Density-matrix bounds for FCO as the C–O bond stretches, (7e, 7o)

The model geometry is Cs, with these bond lengths in Å: C–O 1.17; C–F 1.31. Angle: F–C–O 128°. From there C–O is set to r = 1, 1.17, 1.4, 1.7, 2, 2.3 and 2.9 Å, the pieces moving rigidly. At each point H is the Coulomb Hamiltonian of 7 electrons in the 7 natural orbitals of a ²A′ CASSCF/def2-SVP solution, with 8 inner orbitals (6 a′, 2 a″) kept full. This finite model is defined by its integrals in double precision, and its lower bounds say nothing about the continuum.

Orbitals at 1.17 Å (Cs labels; main atomic weights):
1 (a′): σ(C–F); F 2p 52%, C 2s 24%
2 (a′): σ(C–O); O 2p 55%, C 2p 24%
3 (a′): in-plane π(C–O); O 2p 69%, C 2p 22%
4 (a′): in-plane π*(C–O); C 2p 38%, C 2s 31%
5 (a′): σ*(C–F); C 2p 40%, C 2s 19%, F 2p 15%
6 (a′): σ*(C–O); C 2p 39%, O 2p 19%, O 2s 14%, non-valence 15%
7 (a″): π*(C–O); C 2p 63%, O 2p 22%, non-valence 11%

E(r) is H's lowest doublet eigenvalue, in millihartree (mEh) from −211.933 hartree. The correlation energy will mean its depth below Φ, the high-spin determinant of these orbitals with most weight in that state. How do the lower bounds hold up along this path, and what do they prove about its shape?

Energy bounds are rounded outwards (lower ones down, upper ones up). The gaps and percentages that follow come from the printed numbers.

⟨H⟩ is linear in the one- and two-electron density matrices (the moments), so its minimum under conditions that every state obeys is a lower bound, here certified in interval arithmetic. The minimizing moments are called the optimum. With annihilators a, occupations n = a†a and their total N, ⟨B†B⟩ ≥ 0 for any linear combination B of monomials aa (D), a†a† (Q) or a†a (G). For aaa (T1) or a†aa (T2), the three-electron terms cancel in ⟨B†B + BB†⟩ ≥ 0. With S_z = S = 1/2, the sum rules are ⟨X(N↑ − 4)⟩ = ⟨X(N↓ − 3)⟩ = ⟨XS₊⟩ = 0 for X = 1 or a†a.

Full CI gives the trial state Ψ (²A′), which is numerically exact, so the gaps below are the lower bounds' own slack.
r | natural occupations | weight of Φ | correlation energy | E ≤
1 Å | 1.99 1.99 1.99 1.00 0.02 0.01 0.00 | 0.98 | 47.1 | 15.611
1.17 Å | 1.99 1.98 1.98 1.00 0.02 0.02 0.01 | 0.97 | 58.2 | −58.455
1.4 Å | 1.98 1.97 1.96 1.01 0.04 0.03 0.02 | 0.94 | 86.0 | 4.681
1.7 Å | 1.98 1.94 1.89 1.00 0.09 0.07 0.02 | 0.91 | 98.4 | 76.336
2 Å | 1.98 1.94 1.73 1.00 0.26 0.06 0.02 | 0.81 | 131 | 109.826
2.3 Å | 1.98 1.94 1.48 1.00 0.52 0.06 0.02 | 0.66 | 180 | 120.958
2.9 Å | 1.98 1.94 1.17 1.00 0.83 0.05 0.02 | 0.46 | 266 | 124.360
At 2.9 Å, Φ is a poor reference. It may lie well above the Hartree–Fock determinant, which would make the relative gaps there look smaller.

Lower bounds, with each gap as a share of the correlation energy:
r | DQ | DQG | DQG+T1 | DQG+T1+T2
1 Å | −85.7 (215%) | 10.51 (11%) | 14.705 (1.9%) | 15.570 (0.087%)
1.17 Å | −194.7 (234%) | −65.66 (12%) | −60.073 (2.8%) | −58.561 (0.18%)
1.4 Å | −231 (274%) | −7.67 (14%) | 0.85 (4.5%) | 4.325 (0.41%)
1.7 Å | −401 (485%) | 63.92 (13%) | 72.54 (3.9%) | 76.118 (0.22%)
2 Å | −553 (506%) | 97.55 (9.4%) | 106.61 (2.5%) | 109.615 (0.16%)
2.3 Å | −642 (424%) | 109.68 (6.3%) | 118.41 (1.4%) | 120.768 (0.11%)
2.9 Å | −741 (325%) | 114.85 (3.6%) | 122.693 (0.63%) | 124.286 (0.028%)
mean seconds | 0.4 | 0.7 | 1.3 | 9.8

Next is the DQG optimum, uncertified. An eigenvalue is the least value of a condition's mean square over B with coefficients of norm 1 (– if above −10⁻⁵).
r | DQG gap | largest difference from Ψ's occupations | T1 eigenvalue | T2 eigenvalue | gap closed by T1
1 Å | 5.101 | 0.0077 | −0.0060 | −0.011 | 82%
1.17 Å | 7.205 | 0.011 | −0.0065 | −0.013 | 78%
1.4 Å | 12.351 | 0.022 | −0.0067 | −0.014 | 69%
1.7 Å | 12.416 | 0.032 | −0.012 | −0.019 | 69%
2 Å | 12.276 | 0.043 | −0.024 | −0.029 | 74%
2.3 Å | 11.278 | 0.036 | −0.029 | −0.035 | 77%
2.9 Å | 9.51 | 0.028 | −0.027 | −0.034 | 82%

At 1.17 Å, Ψ has the leading weights |2221000⟩ 0.974, |2112010⟩ 0.0024, |0221200⟩ 0.0023 (digits are occupations of that point's natural orbitals, in order). The DQG optimum violates T1, for example on orbitals 1 [σ(C–F)], 5 [σ*(C–F)] and 7 [π*(C–O)]. For B = a₇↓a₅↑a₁↓ (braces are anticommutators), {B†, B} = n₁↓n₅↑n₇↓ + (1−n₁↓)(1−n₅↑)(1−n₇↓) = 1 − n₁↓ − n₅↑ − n₇↓ + n₁↓n₅↑ + n₁↓n₇↓ + n₅↑n₇↓ has the mean 0.0011 in Ψ, but −0.0011 in that optimum. Alone, this inequality gives E ≥ −65.63, closing 0.4% of the gap.

That optimum also violates T2, for example on orbitals 4 [in-plane π*(C–O)], 5 [σ*(C–F)] and 7 [π*(C–O)]. For B = a†₅↑a₇↑a₄↓, {B†, B} = n₄↓(1−n₅↑)n₇↑ + (1−n₄↓)n₅↑(1−n₇↑) = n₅↑ − n₄↓n₅↑ + n₄↓n₇↑ − n₅↑n₇↑ has the mean 0.0081 in Ψ, but −0.0010 in that optimum. Alone, this inequality gains next to nothing.

At 1.7 Å, where the DQG gap is largest in mEh, Ψ has the leading weights |2221000⟩ 0.906, |2201200⟩ 0.025, |2111020⟩ 0.013. The DQG optimum violates T1, for example on orbitals 1 [σ(C–F)], 2 [σ(C–O)], 5 [σ*(C–O)] and 6 [C 2pπ]. Take B₁ = a₆↓a₅↑a₁↓ and B₂ = a₆↓a₅↑a₂↓.
rounded mean of | Ψ | DQG
{B₁†, B₁} = n₁↓n₅↑n₆↓ + (1−n₁↓)(1−n₅↑)(1−n₆↓) = 1 − n₁↓ − n₅↑ − n₆↓ + n₁↓n₅↑ + n₁↓n₆↓ + n₅↑n₆↓ | 0.0092 | 0.0049
{B₂†, B₂} = n₂↓n₅↑n₆↓ + (1−n₂↓)(1−n₅↑)(1−n₆↓) | 0.0031 | 0.0020
{B₁†, B₂} = [n₅↑n₆↓ − (1−n₅↑)(1−n₆↓)]a†₁↓a₂↓ = −(1 − n₅↑ − n₆↓)a†₁↓a₂↓ | −0.0027 | −0.0068
In the last column the cross term's size exceeds the Cauchy–Schwarz limit √(0.0049×0.0020) = 0.0031. For B = B₁ + B₂, ⟨B†B + BB†⟩ = 0.0049 + 0.0020 − 2×0.0068 = −0.0067, against 0.0069 in Ψ. Alone, this 2×2 block gives E ≥ 63.97, closing 0.4% of the gap.

That optimum also violates T2, for example on orbitals 2 [σ(C–O)], 3 [mixed] and 6 [C 2pπ]. Take B₁ = a†₃↑a₆↑a₂↓ and B₂ = a†₂↑a₆↑a₂↓.
rounded mean of | Ψ | DQG
{B₁†, B₁} = n₂↓(1−n₃↑)n₆↑ + (1−n₂↓)n₃↑(1−n₆↑) = n₃↑ − n₂↓n₃↑ + n₂↓n₆↑ − n₃↑n₆↑ | 0.0131 | 0.0153
{B₂†, B₂} = (1−n₂↑)n₂↓n₆↑ + n₂↑(1−n₂↓)(1−n₆↑) | 0.0159 | 0.0052
{B₁†, B₂} = −[n₂↓n₆↑ − (1−n₂↓)(1−n₆↑)]a†₂↑a₃↑ = (1 − n₂↓ − n₆↑)a†₂↑a₃↑ | −0.0101 | −0.0128
In the last column the cross term's size exceeds the Cauchy–Schwarz limit √(0.0153×0.0052) = 0.0089. For B = B₁ + B₂, ⟨B†B + BB†⟩ = 0.0153 + 0.0052 − 2×0.0128 = −0.0051, against 0.0088 in Ψ. Alone, this 2×2 block gives E ≥ 63.94, closing 0.2% of the gap.

At 2.9 Å, Ψ has the leading weights |2221000⟩ 0.457, |2201200⟩ 0.289, |2211100⟩ 0.217. The DQG optimum violates T1, for example on orbitals 2 [on C], 3 [σ(C–O)], 5 [σ*(C–O)] and 6 [C 2pπ]. Take B₁ = a₆↑a₃↓a₂↓ and B₂ = a₆↓a₅↑a₂↓.
rounded mean of | Ψ | DQG
{B₁†, B₁} = n₂↓n₃↓n₆↑ + (1−n₂↓)(1−n₃↓)(1−n₆↑) = 1 − n₂↓ − n₃↓ − n₆↑ + n₂↓n₃↓ + n₂↓n₆↑ + n₃↓n₆↑ | 0.001 | 0.003
{B₂†, B₂} = n₂↓n₅↑n₆↓ + (1−n₂↓)(1−n₅↑)(1−n₆↓) | 0.001 | 0.000
{B₁†, B₂} = [n₂↓ + (1−n₂↓)]a†₃↓a†₆↑a₆↓a₅↑ = a†₃↓a†₆↑a₆↓a₅↑ | 0.000 | 0.017
In the last column B₂ has a mean square of about zero, which by Cauchy–Schwarz leaves no room for such a cross term. For B = B₁ − B₂, ⟨B†B + BB†⟩ = 0.003 + 0.000 − 2×0.017 = −0.031, against 0.002 in Ψ. Alone, this 2×2 block, the better of two tried, gives E ≥ 115.34, closing 5.2% of the gap.

One point's lower bound and another's upper bound enclose E(2.9 Å) − E(1.17 Å), which the trial energies put at 182.815.
conditions | at least | at most | width over that
DQG | 114.85 − (−58.455) = 173.305 | 124.360 − (−65.66) = 190.02 | 9.1%
DQG+T1 | 122.693 − (−58.455) = 181.148 | 124.360 − (−60.073) = 184.433 | 1.8%
DQG+T1+T2 | 124.286 − (−58.455) = 182.741 | 124.360 − (−58.561) = 182.921 | 0.098%
DQG proves that 1.17 Å is the lowest of these points in this orbital space, whereas DQ cannot rule out 1 Å, 1.4 Å, 1.7 Å, 2 Å, 2.3 Å or 2.9 Å.